Order of two Bloch levels at Γ in a face-centred cubic lattice with space group F4̄3m

A particle in the infinite continuum has H = −∇² + V, with

V = −0.8 C₁ + 0.1 C₂ − 0.2 C₃
C₁ = cos x cos y cos z
C₂ = cos 2x + cos 2y + cos 2z
C₃ = sin 3x sin y sin z + cyclic

Lengths are in units of a/2π and energies of (2πħ/a)²/2m, for a cube of side a. Reciprocal vectors G = (h, j, l) have integer entries that are all even or all odd, and |G|² = h² + j² + l².

At Bloch vector k = (0, 0, 0), sector A is even under (x, y, z) → (−x, y, −z), and odd under (−y, −x, z). Sector B is even under (−z, y, −x) and (−y, x, −z). Bound their lowest levels, E_A and E_B, and Δ = E_B − E_A. “+ cyclic” adds the two images, under x → y → z → x, of all the terms before it in its sum.

Bounds are rounded outwards (lower ones down, upper ones up), and each term in a sum's upper bound is rounded up. Percentages, and bounds on Δ for this V, come from the printed numbers.

Term by term V ≥ −(0.8×1 + 0.1×3 + 0.2×3) = −1.7, and subdividing the cell proves V ≥ v = −0.901.

Sector A has symmetrized waves of kinetic energy 4, 8, 11, …, of which seven are needed.

function | kinetic energy t | mean square
f₁ = cos 2x − cos 2y | 4 | 1
f₂ = cos 2x cos 2z − cos 2y cos 2z | 8 | 1/2
f₃ = cos 3x cos y cos z − cos x cos 3y cos z | 11 | 1/4
f₄ = sin 3x sin y sin z − sin x sin 3y sin z | 11 | 1/4
f₅ = cos 4x − cos 4y | 16 | 1
f₆ = sin 3x sin y sin 3z − sin x sin 3y sin 3z | 19 | 1/4
f₇ = sin 5x sin y sin z − sin x sin 5y sin z | 27 | 1/4

C₁f₁ = (1/2) f₃
C₂f₁ = f₂ + (1/2) f₅
C₃f₁ = (1/2) f₄ + (1/2) f₆ + (1/2) f₇
Vf₁ = 0.1 f₂ − 0.4 f₃ − 0.1 f₄ + 0.05 f₅ − 0.1 f₆ − 0.1 f₇

So f₁ has energy θ = 4, and squared couplings (after normalization) w₂ = 0.1²/2 = 0.005, w₃ = 0.4²/4 = 0.04, w₄ = 0.1²/4 = 0.0025, w₅ = 0.05² = 0.0025, w₆ = 0.1²/4 = 0.0025 and w₇ = 0.1²/4 = 0.0025. W = V − v is nonnegative with mean 0.901 in f₁, so Cauchy–Schwarz gives W ≥ |Wf₁⟩⟨Wf₁|/⟨f₁, Wf₁⟩ (Aronszajn). This rank-one term lifts the lowest level of −∇² + v from 3.099 to at least E, for any E between that and the next level, 7.099, at which Σ w/(t + v − E) ≤ 0.901²/(E − 3.099) − 0.901. At E = 3.9909 the left side is 0.005/3.1081 + 0.0425/6.1081 + 0.0025/11.1081 + 0.0025/14.1081 + 0.0025/22.1081 ≤ 0.00161 + 0.00696 + 0.00023 + 0.00018 + 0.00012 = 0.00910 and the right is at least 0.00919, so E_A ≥ 3.9909. V averages 0.1 in f₃, so f₁ + u f₃ has energy (4 − 0.2 u + 2.775 u²)/(1 + 0.25 u²), and u = 0.056 gives E_A ≤ 3.9944.

Sector B starts at t = 0, 3, 3, …, of which four are needed.

function | t | mean square
g₁ = 1 | 0 | 1
g₂ = cos x cos y cos z | 3 | 1/8
g₃ = cos 2x + cos 2y + cos 2z | 4 | 3/2
g₄ = sin 3x sin y sin z + cyclic | 11 | 3/8

C₁g₁ = g₂
C₂g₁ = g₃
C₃g₁ = g₄
Vg₁ = −0.8 g₂ + 0.1 g₃ − 0.2 g₄

Here θ = 0, and w₂ = 0.8²/8 = 0.08, w₃ = 0.1²×(3/2) = 0.015 and w₄ = 0.2²×(3/8) = 0.015. Now W has mean 0.901, and E = −0.042 lies between −0.901 and 2.099. The sum is 0.08/2.141 + 0.015/3.141 + 0.015/10.141 ≤ 0.0374 + 0.0048 + 0.0015 = 0.0437, against 0.901²/0.859 − 0.901 ≥ 0.044, so E_B ≥ −0.042. V averages 0.15 in g₂, so g₁ + u g₂ has energy (−0.2 u + 0.39375 u²)/(1 + 0.125 u²), and u = 0.25 gives E_B ≤ −0.025.

So far −4.0364 ≤ Δ ≤ −4.0159, which already puts B lower. Now let P project on a sector's n functions of least kinetic energy, listed above or not. Ritz's upper bound ignores the rest. Schur's lower bound keeps the couplings to them, but lowers V to −0.901 among them. Aronszajn's lowers W = V + 0.901 ≥ 0 to WP(PWP)⁻¹PW, and also bounds the second level, which Temple's inequality needs.

sector | n | Ritz (upper) | Schur | Aronszajn | Temple | (upper − best lower)/splitting | time
A | 1 | 4.0000 | 3.9909 | 3.9910 | 3.9822 | 0.22% | 4 ms
A | 4 | 3.99290 | 3.99243 | 3.99243 | 3.99115 | 0.012% | 4 ms
A | 10 | 3.99257 | 3.99245 | 3.99245 | 3.99193 | 0.0030% | 4 ms
A | 24 | 3.99245677 | 3.99245674 | 3.99245674 | 3.99245650 | 7.5×10⁻⁷% | 5 ms
B | 1 | 0.000 | −0.044 | −0.042 | −0.053 | 1.0% | 4 ms
B | 3 | −0.0251 | −0.0295 | −0.0294 | −0.0337 | 0.11% | 5 ms
B | 7 | −0.028794 | −0.028808 | −0.028808 | −0.028853 | 0.00035% | 5 ms

Hence −4.02126477 ≤ Δ ≤ −4.02125074, and B is lower. Among all the levels at this k (uncertified), E_A is shared by bands 10 and 11 and E_B is band 1.

First-order perturbation theory gives Δ = −4. Second order gives 4 − 0.005/4 − 0.0425/7 − 0.0025/12 − 0.0025/15 − 0.0025/23 ≈ 3.992195 for A, which is provably too low, by about 0.0065% of |Δ|. For B it gives 0 − 0.08/3 − 0.015/4 − 0.015/11 ≈ −0.031780, which is provably too low, by about 0.074% of |Δ|.

By Hellmann–Feynman, ⟨C⟩ is a level's slope in that term's amplitude. Every term has mean 0 in f₁ and g₁. The means in the converged states are uncertified, and the last column is proved.

term | mean in state A | in state B | Δ without the term
C₁ | 0.01 | 0.06 | [−4.01, −4.00]
C₂ | −0.03 | −0.05 | [−4.03, −4.02]
C₃ | 0.01 | 0.01 | [−4.03, −4.02]